A two-dimensional donor in a three-quarter disc: Temple and Lehmann bounds

In effective atomic units, H = −½∇² − 1/r acts in the 2D continuum region r < 5, 0 < φ < 3π/2, with ψ = 0 at r = 5 and ψ = 0 on the flat part of the boundary. The wave function is regular at r = 0. Enclose E, the lowest level with the angular factor sin(2φ/3). Levels are counted within that sector.

Bounds, including intermediate ones, are rounded outwards (lower ones down, upper ones up). Gaps and percentages come from the printed numbers.

If E < ρ ≤ E₂, the second level, then (H − E)(H − ρ) ≥ 0. That gives Temple's E ≥ ⟨H⟩ − variance/(ρ − ⟨H⟩) whenever ⟨H⟩ < ρ. Removing the wall at r = 5 lowers every level, to the Coulomb level n = 2/3 + 3/2 = 13/6, so E₂ ≥ −1²/(2·(13/6)²) ≥ −0.1066. A share 0.66 of the kinetic energy holds −1/r above its level n = 7/6, −(18/49)/0.66. The other 0.34 sees the empty cavity, whose second level exceeds 0.8528, so E₂ ≥ 0.34·0.8528 − (18/49)/0.66 ≥ −0.2667. The tangent 1/r ≤ (2/9)/r² + 9/8 turns the empty cavity's Bessel order 2/3 into 0. That function's second positive zero exceeds 5.52, so E₂ ≥ 5.52²/50 − 9/8 ≥ −0.5156. Rounding down, take ρ = −0.11.

The angular factor is an eigenfunction of the angular Laplacian with eigenvalue −4/9. Put r = 5x and write the radial function as r^(2/3) f(x). On 0 < x < 1,
  Hf = [−3x f″ − 7f′ − 30f]/(150x).
The measure is x^(7/3) dx, and f needs f(1) = 0. The first four basis functions are
  f₁ = 1 − x,  Hf₁ = −(23/150)/x + 1/5
  f₂ = x − x²,  Hf₂ = −(7/150)/x − 1/15 + (1/5)x
  f₃ = x² − x³,  Hf₃ = −2/15 + (3/50)x + (1/5)x²
  f₄ = x³ − x⁴,  Hf₄ = −(13/50)x + (17/75)x² + (1/5)x³
i, j | ⟨fᵢ, fⱼ⟩ | ⟨fᵢ, Hfⱼ⟩ | ⟨Hfᵢ, Hfⱼ⟩
1, 1 | 27/1040 | −267/45500 | 703/210000
1, 2 | 27/1976 | −51/26000 | 971/546000
2, 2 | 27/3344 | −6/30875 | 269/195000
1, 3 | 27/3344 | −141/197600 | 16301/13650000
2, 3 | 27/5225 | 681/2173600 | 98431/74100000
3, 3 | 27/7700 | 129/209000 | 508637/326040000
1, 4 | 27/5225 | −39/167200 | 74491/74100000
2, 4 | 27/7700 | 381/836000 | 139873/101887500
3, 4 | 27/10850 | 624/914375 | 43961/25080000
4, 4 | 27/14756 | 4377/5967500 | 1803379/877800000

Alone, f₁ has ⟨H⟩ = −356/1575 ≈ −0.22603 and variance 0.0778550. Subtracting 0.0778550/0.11603 ≈ 0.671 gives E ≥ −0.898.
The 2×2 secular equation 1063125ε² − 54720ε − 125609 = 0 has roots −0.31895 and 0.37043 (rounded up), so E ≤ −0.31895. Lehmann's vector, which maximizes the Temple bound, is near
  f = 3f₁ − 2f₂ = 3 − 5x + 2x²,
  Hf = −(11/30)/x + 11/15 − (2/5)x,
with ⟨H⟩ = −76208/258615 ≈ −0.29468 and variance 0.053442. Subtracting 0.053442/0.18468 ≈ 0.28938 gives E ≥ −0.585.
The 3×3 secular equation ε³ − 1.38984ε² − 0.247220ε + 0.127357 ≈ 0 has roots −0.35068, 0.24242 and 1.4982 (rounded up), so E ≤ −0.35068. Lehmann's vector is near
  f = 5f₁ − 9f₂ + 5f₃ = 5 − 14x + 14x² − 5x³,
  Hf = −(26/75)/x + 14/15 − (3/2)x + x²,
with ⟨H⟩ ≈ −0.345 and variance 0.02696. Subtracting 0.02696/0.235 ≈ 0.115 gives E ≥ −0.460.
The 4×4 secular equation ε⁴ − 4.49841ε³ + 3.57773ε² + 0.873646ε − 0.360037 ≈ 0 has roots −0.35560, 0.24169, 1.2435 and 3.3689 (rounded up), so E ≤ −0.35560. Lehmann's vector is near
  f = 10f₁ − 28f₂ + 31f₃ − 12f₄ = 10 − 38x + 59x² − 43x³ + 12x⁴,
  Hf = −(17/75)/x − 4/15 − (31/50)x + (87/25)x² − (12/5)x³,
with ⟨H⟩ ≈ −0.35498 and variance 0.003856. Subtracting 0.003856/0.2450 ≈ 0.01574 gives E ≥ −0.3708.

More polynomials close the gap, which is given relative to Δ = E₂ − E ≈ 0.597:
functions | Ritz upper | Temple with Ritz's vector | Lehmann lower | gap/Δ | seconds
1 | −0.22 | −0.90 | −0.90 | 1.1 | 0.001
2 | −0.31 | −0.68 | −0.58 | 0.45 | 0.002
3 | −0.35 | −0.47 | −0.46 | 0.18 | 0.003
4 | −0.355 | −0.374 | −0.370 | 0.025 | 0.005
6 | −0.356028 | −0.356101 | −0.356068 | 6.7e-5 | 0.006
8 | −0.356028967 | −0.356029029 | −0.356028995 | 4.7e-8 | 0.01

The lower bound that each floor gives, with four functions (the last is min Hψ/ψ for a polynomial with one node):
floor | ρ | Lehmann
free atom | −0.1066 | −0.3695
shared kinetic energy | −0.2667 | −0.3953
inverse-square tangent | −0.5156 | no bound
local energy | 0.241 | −0.3569
At ρ = −0.11, raising the lower bound from −0.370 to −0.356028995 closes 93% of the 4-function gap.

Local-energy bounds on the same level as the outer wall moves:
outer wall's r | lower | upper
3.5 | −0.29408 | −0.29407
4.5 | −0.34624 | −0.34623
5 | −0.35603 | −0.35602
6.5 | −0.36571 | −0.36570